Testing the harmonic approximation for a sech-type well on the line

(a) A particle on the line has H = −d²/dx² + V with V = 2 sech²x − 12 sech⁶x (ħ²/2m = 1). E₀ is its lowest energy. Let C be the estimate of E₀ from the harmonic approximation at the minimum of V. Prove or refute the claim E₀ ≥ C.
(b) As in (a), with V = 2 sech²x − 20 sech⁶x.
(c) As in (a), with V = 2 sech²x − 60 sech⁶x.

Bounds are rounded outwards (lower ones down, upper ones up), and in the proof C is rounded towards E₀. Gaps and percentages come from the rounded numbers as printed.

(a) The ground state has no node, so work among even states. Put y = sech²x ∈ (0, 1], so that y′ = −2y tanh x, tanh²x = 1 − y and V = 2y − 12y³.

V is least at x = 0, where V ≈ −10 + 34x², a 1-dimensional oscillator. So C = −10 + √34 > −4.170.

The state ψ = (sech x)^a has ⟨yⁿ⁺¹⟩/⟨yⁿ⟩ = 2(a + n)/(2a + 2n + 1), and kinetic energy a²/(2a + 1). So ⟨H⟩ = a²/(2a + 1) + 4a/(2a + 1) − 96a(a + 1)(a + 2)/((2a + 1)(2a + 3)(2a + 5)), which has a minimum near a = 3.90, and a = 4 gives E₀ ≤ 16/9 + 16/9 − 1280/143 = −6944/1287 < −5.395. That is less than C, so the claim is false.

A valid lower bound. For real W(x), integrating ‖ψ′ + Wψ‖² by parts gives H = A†A + U, with A = d/dx + W and U = V + W′ − W². As A†A ≥ 0, E₀ ≥ inf U, and a number lies under U if the difference can be written with no negative term. With W = (a + by) tanh x, U = −a² + (a² − 2ab + a − 2b + 2)y + (2ab − b² + 3b)y² + (b² − 12)y³, and inf U is largest near a = 1.79 and b = 2.77. For W = (44/25 + 14y/5) tanh x,
  W′ = 42y²/5 − 96y/25 and W² = 1936/625 + 4224y/625 − 252y²/125 − 196y³/25
  U = −1936/625 − 5374y/625 + 1302y²/125 − 104y³/25
  U + 10889/2000 = (y − 3/4)²(7823/1875 − 104y/25) + 7y²/1875 ≥ 0
so E₀ ≥ −10889/2000 > −5.445.

So −5.445 ≤ E₀ ≤ −5.395, a gap of 1.1% of the zero-point energy (4.58). Numerically (uncertified) E₀ ≈ −5.4188. On the same scale the lower bound misses it by 0.57%, and the upper by 0.52%. C ≈ −4.1690 lies above the numerical E₀ by 27% of that scale.

(b) Put y = sech²x ∈ (0, 1], so that y′ = −2y tanh x, tanh²x = 1 − y and V = 2y − 20y³.

V is least at x = 0, where V ≈ −18 + 58x², a 1-dimensional oscillator. So C = −18 + √58 > −10.39.

The state ψ = (sech x)^a has ⟨yⁿ⁺¹⟩/⟨yⁿ⟩ = 2(a + n)/(2a + 2n + 1), and kinetic energy a²/(2a + 1). So ⟨H⟩ = a²/(2a + 1) + 4a/(2a + 1) − 160a(a + 1)(a + 2)/((2a + 1)(2a + 3)(2a + 5)), which has a minimum near a = 5.69, and a = 6 gives E₀ ≤ 36/13 + 24/13 − 3584/221 = −2564/221 < −11.60. That is less than C, so the claim is false.

A valid lower bound. With W = ay tanh x, U = (2 − 2a)y + (3a − a²)y² + (a² − 20)y³, and inf U is largest near a = 6.15. For W = 6y tanh x,
  W′ = 18y² − 12y and W² = 36y² − 36y³
  U = −10y − 18y² + 16y³
  U + 241/20 = 241/20 − 10y − 18y² + 16y³ = 16y(y − 19/20)² + (62/5)(y − 611/620)² + 229/31000 ≥ 0
so E₀ ≥ −241/20 = −12.05.

So −12.05 ≤ E₀ ≤ −11.60, a gap of 7.1% of the zero-point energy (6.37). Numerically (uncertified) E₀ ≈ −11.627. On the same scale the lower bound misses it by 6.6%, and the upper by 0.42%. C ≈ −10.384 lies above the numerical E₀ by 20% of that scale.

(c) Put y = sech²x ∈ (0, 1], so that y′ = −2y tanh x, tanh²x = 1 − y and V = 2y − 60y³.

V is least at x = 0, where V ≈ −58 + 178x², a 1-dimensional oscillator. So C = −58 + √178 > −44.66.

The state ψ = (sech x)^a has ⟨yⁿ⁺¹⟩/⟨yⁿ⟩ = 2(a + n)/(2a + 2n + 1), and kinetic energy a²/(2a + 1). So ⟨H⟩ = a²/(2a + 1) + 4a/(2a + 1) − 480a(a + 1)(a + 2)/((2a + 1)(2a + 3)(2a + 5)), which has a minimum near a = 11.4, and a = 11 gives E₀ ≤ 121/23 + 44/23 − 18304/345 = −15829/345 < −45.88. That is less than C, so the claim is false.

A valid lower bound. With W = ay tanh x, U = (2 − 2a)y + (3a − a²)y² + (a² − 60)y³, and inf U is largest near a = 11.9. For W = 12y tanh x,
  W′ = 36y² − 24y and W² = 144y² − 144y³
  U = −22y − 108y² + 84y³
  U + 371/8 = 371/8 − 22y − 108y² + 84y³ = (y − 19/20)²(253/5 + 84y) + (y − 167/200)² + 451/40000 ≥ 0
so E₀ ≥ −371/8 > −46.38.

So −46.38 ≤ E₀ ≤ −45.88, a gap of 4.1% of the zero-point energy (12.1). Numerically (uncertified) E₀ ≈ −45.899. On the same scale the lower bound misses it by 4.0%, and the upper by 0.16%. C ≈ −44.658 lies above the numerical E₀ by 10% of that scale.